Ground-state conditions that use the Hamiltonian: 9 electrons in 7 orbitals of NF⁺ at 2.00 Å

NF⁺, with its nuclei 2.00 Å apart along z. We keep 9 electrons in 7 localized ROHF/cc-pVDZ orbitals of the doublet, and freeze the other 6. Filled in the mean field: 1 = s(N), 2 = py(F), 3 = px(F), 4 = σ(N–F). Half filled: 5 = px(N). Empty: 6 = σ*(N–F), 7 = py(N).

H = Σ h_pq E_pq + ½ Σ (pq|rs)(E_pq E_rs − δ_qr E_ps), where E_pq = a_p†a_q + b_p†b_q, and a and b annihilate up and down electrons. Our bounds are for this finite model, defined by these rounded integrals, with h_pq = h_qp, (pq|rs) = (qp|rs) = (rs|pq) and all others zero. Repulsion integrals under 2 were replaced by their mean field. All energies are in millihartree.
h11 = −4724, h22 = −5369, h33 = −5372, h44 = −4882, h55 = −4370, h66 = −5031, h77 = −4293, h14 = −233, h16 = −203, h27 = 70, h35 = 47, h46 = 452
(11|11) = 735, (11|22) = 245, (11|33) = 245, (11|44) = 507, (11|55) = 721, (11|66) = 440, (11|77) = 697, (22|22) = 943, (22|33) = 850, (22|44) = 494, (22|55) = 255, (22|66) = 635, (22|77) = 256, (33|33) = 946, (33|44) = 494, (33|55) = 256, (33|66) = 636, (33|77) = 254, (44|44) = 561, (44|55) = 510, (44|66) = 558, (44|77) = 497, (55|55) = 781, (55|66) = 443, (55|77) = 677, (66|66) = 629, (66|77) = 432, (77|77) = 728
(14|14) = 73, (15|15) = 145, (16|16) = 57, (17|17) = 140, (23|23) = 47, (24|24) = 18, (26|26) = 30, (27|27) = 4, (34|34) = 18, (35|35) = 3, (36|36) = 30, (45|45) = 24, (46|46) = 246, (47|47) = 23, (56|56) = 18, (57|57) = 38, (67|67) = 17
(11|14) = −27, (11|16) = −29, (11|27) = 20, (11|35) = 17, (11|46) = 209, (22|14) = 23, (22|16) = 40, (22|27) = −44, (22|35) = −30, (22|46) = −264, (33|14) = 23, (33|16) = 40, (33|27) = −38, (33|35) = −35, (33|46) = −265, (44|14) = 41, (44|16) = 38, (44|27) = −2, (44|46) = 16, (55|14) = 8, (55|16) = 4, (55|27) = 19, (55|35) = 19, (55|46) = 201, (66|14) = 25, (66|16) = 34, (66|27) = −16, (66|35) = −12, (66|46) = −96, (77|14) = 7, (77|16) = 3, (77|27) = 22, (77|35) = 15, (77|46) = 190
(12|17) = 6, (13|15) = 5, (14|16) = 63, (14|46) = 3, (15|34) = 4, (15|45) = 13, (15|56) = 13, (16|46) = −11, (17|24) = 5, (17|47) = 12, (17|67) = 11, (23|25) = −2, (23|37) = −3, (24|26) = −22, (24|47) = 2, (24|67) = 4, (25|57) = 2, (26|67) = −2, (27|35) = 3, (27|46) = 26, (34|36) = −22, (34|45) = 2, (34|56) = 3, (35|46) = 21, (45|56) = 20, (47|67) = 19

We want to raise a lower bound on the energy E of the lowest doublet by using that it is an eigenstate, and not just any state. The variational 2-RDM (two-electron reduced density matrix) lower bound, or bootstrap, is a semidefinite program. Its unknowns are the one- and two-body moments (expectation values), and it minimizes ⟨H⟩ under conditions that the true state meets. The moments that it finds, the minimizer, need not be those of any state. They can be taken real, and averaged over spin rotations and the changes of orbitals' signs that leave H unchanged. For an open shell, averaging over rotations makes the program smaller but the bound weaker. They obey the sum rules ⟨N⟩ = 9, ⟨E_pq N⟩ = 9⟨E_pq⟩ and ⟨S²⟩ = ¾. The usual conditions are ⟨O†O⟩ ≥ 0 for every O that removes two electrons (the P condition), adds two (Q) or moves one (G), and each splits into a singlet and a triplet block by the spin of O. We first tried the removal and attachment conditions below on top of P, Q and G, with thresholds just under the exact ones, but together they closed under 1% of the gap. So, to give them more to do, we start with Q alone. At each step we try further conditions, going on to larger ones, up to a limit, if none gains much. We shortlist them by their results, and from that list keep the cheapest that gains at least three quarters as much as the best.

For orbital 1, say, α1 = a1†a1, β1 = b1†b1, α1′ = 1 − α1, n1 = E11, m1 = 2 − n1, q1 = n1 − 1, S1 is its spin, and z1, s1 and d1 project on zero, single and double occupation. A configuration lists the number of electrons in each orbital. The upper bound comes from a trial state, here the lowest doublet eigenvector, at −27723.919. Its main configurations, with their weights rounded down, are 2121111 36.0%, 2122101 34.0%, 2222100 16.5%, 2120121 4.3%, 1122111 2.5%, 2221110 2.3%. Numbers are computed in floating point unless they are called proved. Proved bounds are rounded outwards. Unproved energies and gains can be off by 1 in their last digit, as we round them so that they add up. Working uses the printed numbers, an expectation value given without working uses the unrounded moments, and a 0 may be a small number rounded.

If O takes the state into sectors whose energies are all at least E + Δ, then ⟨O†[H, O]⟩ ≥ Δ⟨O†O⟩. With O a combination of single annihilators (removal) or creators (attachment), this is a matrix condition on the two-body moments, as in the extended Koopmans theorem.

We need proved thresholds Δ. The trial state proves E ≤ −27723.919, and P, Q and G prove these bounds on the neighbouring sectors, all rounded outwards.
Removing an electron gives a singlet, at least −26859.521, or a triplet, at least −26862.730. So removal energies are at least −26862.730 − (−27723.919) ≥ 861.
Adding an electron gives a singlet, at least −28086.658, or a triplet, at least −28177.541. So attachment energies are at least −28177.541 − (−27723.919) ≥ −454.

Step 1. Q alone gives −28836.739, which leaves a gap of 1112.820. We show a few of the moments, rounded, in units of 10⁻³. We mostly pick ones that differ a lot from the trial state's, or that a test below depends on.
moment | meaning | trial state | minimizer
d7 | py(N) doubly occupied | 4 | 994
s5 | px(N) singly occupied | 997 | 2495
q5n7 | excess electrons in px(N) times electrons in py(N) | 0 | −2972
S2·S5 | spin correlation of py(F) and px(N) | −354 | −2977
S5·S6 | spin correlation of px(N) and σ*(N–F) | −56 | 1139
E64² | a pair from σ(N–F) to σ*(N–F) | 130 | 0
E64n7 | an electron from σ(N–F) to σ*(N–F), times electrons in py(N) | −676 | 1262
Against the trial state, the minimizer changes the terms of H that move no electrons by −1342.40. Among the others, it saves most on moving a pair from σ(N–F) to σ*(N–F) (−32.08), then an electron from px(F) to px(N) (−12.05).

The largest Δ at which each condition holds in the trial state is 1019 for removal and −346 for attachment, and in the minimizer 490 and −64. That leaves out the eigenvectors of the right-hand side's matrix with eigenvalues under 0.0001.

At each step we search separately for broken removal and attachment inequalities, and reserve up to two numbered tests for them in this step, and up to one in each later step, even if other kinds of test promise more. To find the other numbered tests, we scan thousands of simple inequalities at the minimizer, and pick a few that it breaks, favouring short ones with a large estimated gain.

(1) This tests the energy of removing an electron from py(N), with O = b7. We write out the commutator's largest terms, with the moments as plain numbers, and add the others last.
⟨O†[H, O]⟩ = ⟨−329 q5n7 − 728 d7 + 197 n7 − 211.75 n6n7 + 127 m2n7 − 190 E64n7 + 242.75 m4n7 + …⟩ = −329(−2.9719) − 728(0.9937) + 197(1.9937) − 211.75(1.7097) + 127(1.9873) − 190(1.2617) + 242.75(0.7041) + 21.21 ≈ 489.87
⟨O†O⟩ = ⟨½ n7⟩ = 0.9968
With Δ = 861, ⟨O†[H, O]⟩ − Δ⟨O†O⟩ = 489.87 − 861(0.9968) ≈ −368.37, which is impossible. The trial state gives 74.84. Mixing in 368.37/443.21 ≈ 83% of the trial state would repair it, so alone it can close at most that much of the gap.

(2) X = q5 + n7, the electrons in px(N) and py(N) less 1, takes integer values, so X² ≥ X.
⟨X⟩ = ⟨q5 + n7⟩ = −1495 + 1994 = 499
⟨X²⟩ = ⟨1 + n7 − s5 + 2 d7 + 2 q5n7⟩ = 1000 + 1994 − 2495 + 2(994) + 2(−2972) = −3457
⟨½X(X − 1)⟩ = ½(−3457) − ½(499) = −1978, which is impossible. The trial state gives 4.1.

Erdahl's T1 condition is ⟨O†O + OO†⟩ ≥ 0 for any sum O of products of three annihilators. The three-body terms cancel. T2 is like T1, but for products of a creator followed by two annihilators. Braces limit O to some orbitals. Doublet or quartet limits O to that spin.
A condition's cost is its number of Lagrange multipliers: one for an equation or inequality, and r(r + 1)/2 for each spin block with r rows, which makes 3724 for P, Q and G. Its least eigenvalue is that of its matrix at the current minimizer, in the moments' units, with a row for each distinct product of operators. Its gain is the rise in the bound when we add it and solve again.
To search for good orbitals for a type of condition, we estimate the gains of many choices, solve with up to three of the most promising, and list the best. Other candidates may just take the orbitals of a numbered test. In all we solve with 15 conditions, and list 11.
condition | cost | least eigenvalue | gain
(2) alone | 1 | – | 86.328
(1) alone | 1 | – | 40.539
(2) for every choice of orbitals | 21 | – | 93.881
attachment energies ≥ −454 | 28 | – | 0.000
removal energies ≥ 861 | 28 | – | 95.664
quartet T2 on {2,5,6} | 45 | −1496 | 6.317
quartet T1 on {2,3,4,6,7} | 55 | −245 | 275.767
triplet P | 231 | −749 | 70.093
singlet P | 406 | −1498 | 97.640
triplet G | 1225 | −1500 | 101.050
singlet G | 1225 | −2721 | 1031.272
We keep singlet G, and the gap falls to 81.548.

Step 2.
moment | meaning | trial state | minimizer
m2 | holes in py(F) | 784 | 293
z1 | s(N) empty | 11 | 74
S2·S5 | spin correlation of py(F) and px(N) | −354 | −71
E51² | a pair from s(N) to px(N) | 0 | −115
E64² | a pair from σ(N–F) to σ*(N–F) | 130 | −634

(3) An orbital that is empty or doubly occupied acts as a spin ½ (Anderson's pseudospin), which adding a pair flips. W = ¼[(n1 − 1)(n5 − 1) + (E15² + E51²)] is a product of the pseudospins of s(N) and px(N). It is ¼ or −¾ if neither is singly occupied, and otherwise 0. So W ≥ −¾(1 − s5).
⟨¾(1 − s5) + W⟩ = ⟨¾ + ¼ q5 − ¾ s5 − ¼ m1q5 + ½ E51²⟩ = 750 + ¼(−214) − ¾(917) − ¼(40) + ½(−115) ≈ −59, which is impossible. The trial state gives 3.2.

(4) The spin of s(N) can't pair fully with σ(N–F) and σ*(N–F) at once. They have spin j ≤ 1, and its product with a spin ½ is at least −(j + 1)/2. So S1·(S4 + S6) ≥ −s1.
⟨s1 + S1·S4 + S1·S6⟩ = −79 + (−12) + (−30) = −121, which is impossible. The trial state gives 9.

We can ask that a few orbitals have a positive reduced density matrix, with only the electron numbers and spins that the other orbitals can complete. Its higher moments are new unknowns, shared with any other condition on those orbitals. The stability condition is ⟨[O†, [H, O]]⟩ ≥ 0 for every combination O of the E_pq, which keeps N and S and so can't lower the energy. A density matrix has a row for each allowed state. Higher moments are chosen to make the least eigenvalue as large as possible, even where kept conditions share them.
We solve with 17 conditions, and list 12. From a long list like this one we also drop some at random, but never the best of all.
condition | cost | least eigenvalue | gain
(3) alone | 1 | – | 1.500
removal energies ≥ 861 | 28 | – | 0.000
attachment energies ≥ −454 | 28 | – | 0.000
(3) for every choice of orbitals | 42 | – | 1.773
quartet T1 on {2,3,4,6,7} | 55 | −52 | 0.395
density matrix of {1,4,6} | 104 | −8.5 | 18.492
(4) for every choice of orbitals | 105 | – | 8.891
triplet P | 231 | −18 | 0.033
quartet T2 on {1,4,5,6} | 300 | −171 | 16.198
singlet P | 406 | −93 | 15.579
stability condition | 1225 | – | 0.000
triplet G | 1225 | −157 | 22.612
The last addition has cut the gain of removal energies ≥ 861 from 95.664 to 0.000. We keep the density matrix of {1,4,6}, and the gap falls to 63.056.

Step 3.
moment | meaning | trial state | minimizer
m2 | holes in py(F) | 784 | 414
m3 | holes in px(F) | 3 | 259
q5 | excess electrons in px(N) | 3 | −231
q5n7 | excess electrons in px(N) times electrons in py(N) | 0 | −158
E64² | a pair from σ(N–F) to σ*(N–F) | 130 | −320

(5) This tests the spins and occupations of px(N) and py(N) with the P operators u = a5b7 and v = b5a7.
⟨u†u⟩ = ⟨α5β7⟩ = 74
⟨v†v⟩ = ⟨β5α7⟩ = 74
⟨u†v⟩ = ⟨−a5†b7†b5a7⟩ = 147
For O = u − v, ⟨O†O⟩ = 74 + 74 − 2(147) = −146, which is impossible. The trial state gives 8.

(6) X = α5 + β5 − α1′ takes integer values, so X(X − 1) ≥ 0.
⟨½X(X − 1)⟩ = ⟨α1′ − α1′α5 − α1′β5 + α5β5⟩ = 29 − 11 − 18 + (−72) = −72, which is impossible. The trial state gives 3.

We solve with 15 conditions, and list 11.
condition | cost | least eigenvalue | gain
(6) alone | 1 | – | 2.716
density matrix of {1,5} | 15 | −19 | 3.263
density matrix of {5,7} | 15 | −18 | 9.817
(5) for every choice of orbitals | 21 | – | 3.005
attachment energies ≥ −454 | 28 | – | 0.000
removal energies ≥ 861 | 28 | – | 0.000
quartet T1 on {1,2,3,4,5,6} | 210 | 15 | 0.000
triplet P | 231 | 86 | 0.000
quartet T2 on {2,4,6,7} | 300 | −85 | 1.536
singlet P | 406 | −95 | 16.968
triplet G | 1225 | −128 | 6.504
We keep singlet P, and the gap falls to 46.088.

Step 4.
moment | meaning | trial state | minimizer
z4 | σ(N–F) empty | 63 | 91
S2·S5 | spin correlation of py(F) and px(N) | −354 | −126
S3·S5 | spin correlation of px(F) and px(N) | 0 | −178
S4·S7 | spin correlation of σ(N–F) and py(N) | 37 | 92
E64² | a pair from σ(N–F) to σ*(N–F) | 130 | −209
Against the trial state, the minimizer changes the terms of H that move no electrons by −29.34. Among the others, it saves most on moving a pair from σ(N–F) to σ*(N–F) (−83.55).

(7) W = S4·S6 − S4·S7 vanishes unless σ(N–F) has an unpaired electron. If only orbital 6 has one too, W ≥ −¾, and if only 7 has, W ≥ −¼. If both have, W is 0 in the quartet and ±½√3 in the doublets. So, rounding down, W ≥ −⅞ s4.
⟨⅞ s4 + S4·S6 − S4·S7⟩ = ⅞(325) + (−237) − 92 ≈ −45, which is impossible. The trial state gives 35.

T2′ extends T2 by letting each of its two squares add its own single annihilators, on any of the same orbitals, to O. Three sets in braces give the orbitals for each of O's three factors.
We solve with 35 conditions, and list 12.
condition | cost | least eigenvalue | gain
removal energies ≥ 861 | 28 | – | 0.000
attachment energies ≥ −454 | 28 | – | 0.000
density matrix of {4,6,7} | 104 | −3.0 | 2.607
(7) for every choice of orbitals | 210 | – | 1.281
triplet P | 231 | 19 | 0.000
density matrix of {1,4,5,6} | 847 | −1.2 | 7.397
quartet T2 on {4,5,7}†{1,4,5,6,7}{2,4,5,6,7} | 1035 | −38 | 2.363
triplet G | 1225 | −74 | 4.535
density matrices of {1,4,5,6} and {4,5,6,7} | 1694 | −1.2 | 9.932
T2 on {1,4,6}†{5,7}{1,2,3,4,5,6,7} | 3189 | −52 | 7.144
all of T1 | 6958 | −47 | 8.290
T2′ on {1,2,3,4,5,6,7}†{1,5,6}{1,4,6,7} | 13951 | −73 | 13.945
We keep T2′ on {1,2,3,4,5,6,7}†{1,5,6}{1,4,6,7}, and the gap falls to 32.143.

Step 5.
moment | meaning | trial state | minimizer
d7 | py(N) doubly occupied | 4 | 2
m2 | holes in py(F) | 784 | 477
m3 | holes in px(F) | 3 | 228
S3·S5 | spin correlation of px(F) and px(N) | 0 | −136
E64² | a pair from σ(N–F) to σ*(N–F) | 130 | −152

(8) X = α7 + β7 − α2′ takes integer values, so X(X − 1) ≥ 0.
⟨½X(X − 1)⟩ = ⟨α2′ − α2′α7 − α2′β7 + α7β7⟩ = 239 − 237 − 31 + 2 = −27, which is impossible. The trial state gives 3.5.

(9) The spin of py(F) can't pair fully with px(N) and py(N) at once. They have spin j ≤ 1. So S2·(S5 + S7) ≥ −s2.
⟨s2 + S2·S5 + S2·S7⟩ = 473 + (−226) + (−309) = −62, which is impossible. The trial state gives 8.8.

We solve with 16 conditions, and list 12.
condition | cost | least eigenvalue | gain
(9) alone | 1 | – | 0.084
density matrix of {2,7} | 15 | −7.4 | 0.310
removal energies ≥ 861 | 28 | – | 0.000
attachment energies ≥ −454 | 28 | – | 0.000
(8) for every choice of orbitals | 42 | – | 0.758
(9) for every choice of orbitals | 105 | – | 0.089
triplet P | 231 | 43 | 0.000
triplet G | 1225 | −13 | 0.288
density matrices of {1,4,5,6} and {4,5,6,7} | 1694 | −0.38 | 2.916
all of T1 | 6958 | −36 | 4.365
quartet T2 | 10878 | −39 | 3.505
T2 on {1,2,3,4,5,6,7}†{1,2,5,7}{2,3,4,5,6,7} | 45402 | −39 | 4.676
We keep all of T1, and the gap falls to 27.778.

How much does the threshold matter? The least removal energy, from the sectors' lowest eigenvalues, is 908.4. We impose the removal condition with several thresholds, valid or not.
Δ | bound at the start | with our other additions
661 | −28786.510 | −27751.697
861 | −28741.075 | −27751.697
1023 | −28639.124 | −27750.732
1038 | −28612.910 | −27748.665
1118 | −28442.456 | over 100 above the trial state
From Δ = 1118 on, a result lies above the trial state's −27723.919. So a threshold that is only guessed can give a false bound.

Our five additions cost 22644. Leaving out each addition in turn would lose 1.892, 0.457, 0.000, 10.020 and 4.365. So singlet P could now be dropped. For comparison, P, Q and G leave 44.050 alone, or 21.970 with all of T2′.

For the member of the multiplet with Sz = S, which S₊ annihilates, instead of the average over rotations, P, Q and G alone would cost 10675 and leave an energy gap of 35.533.

For the conditions that we kept, the Lagrange multipliers write H as a constant plus terms with nonnegative expectation values (a sum-of-squares certificate, too long to print). Rounding them and the trial state, checking in exact arithmetic and rounding the result outwards proves −27751.698 ≤ E ≤ −27723.919.
Evaluating the certificate in the trial state shows where the remaining gap is, rounded so as to add up: 1.935 in Q, 12.147 in singlet G, 0.447 in the density matrix of {1,4,6}, 11.087 in T2′ on {1,2,3,4,5,6,7}†{1,5,6}{1,4,6,7} and 2.162 in all of T1. The other condition has under 0.001.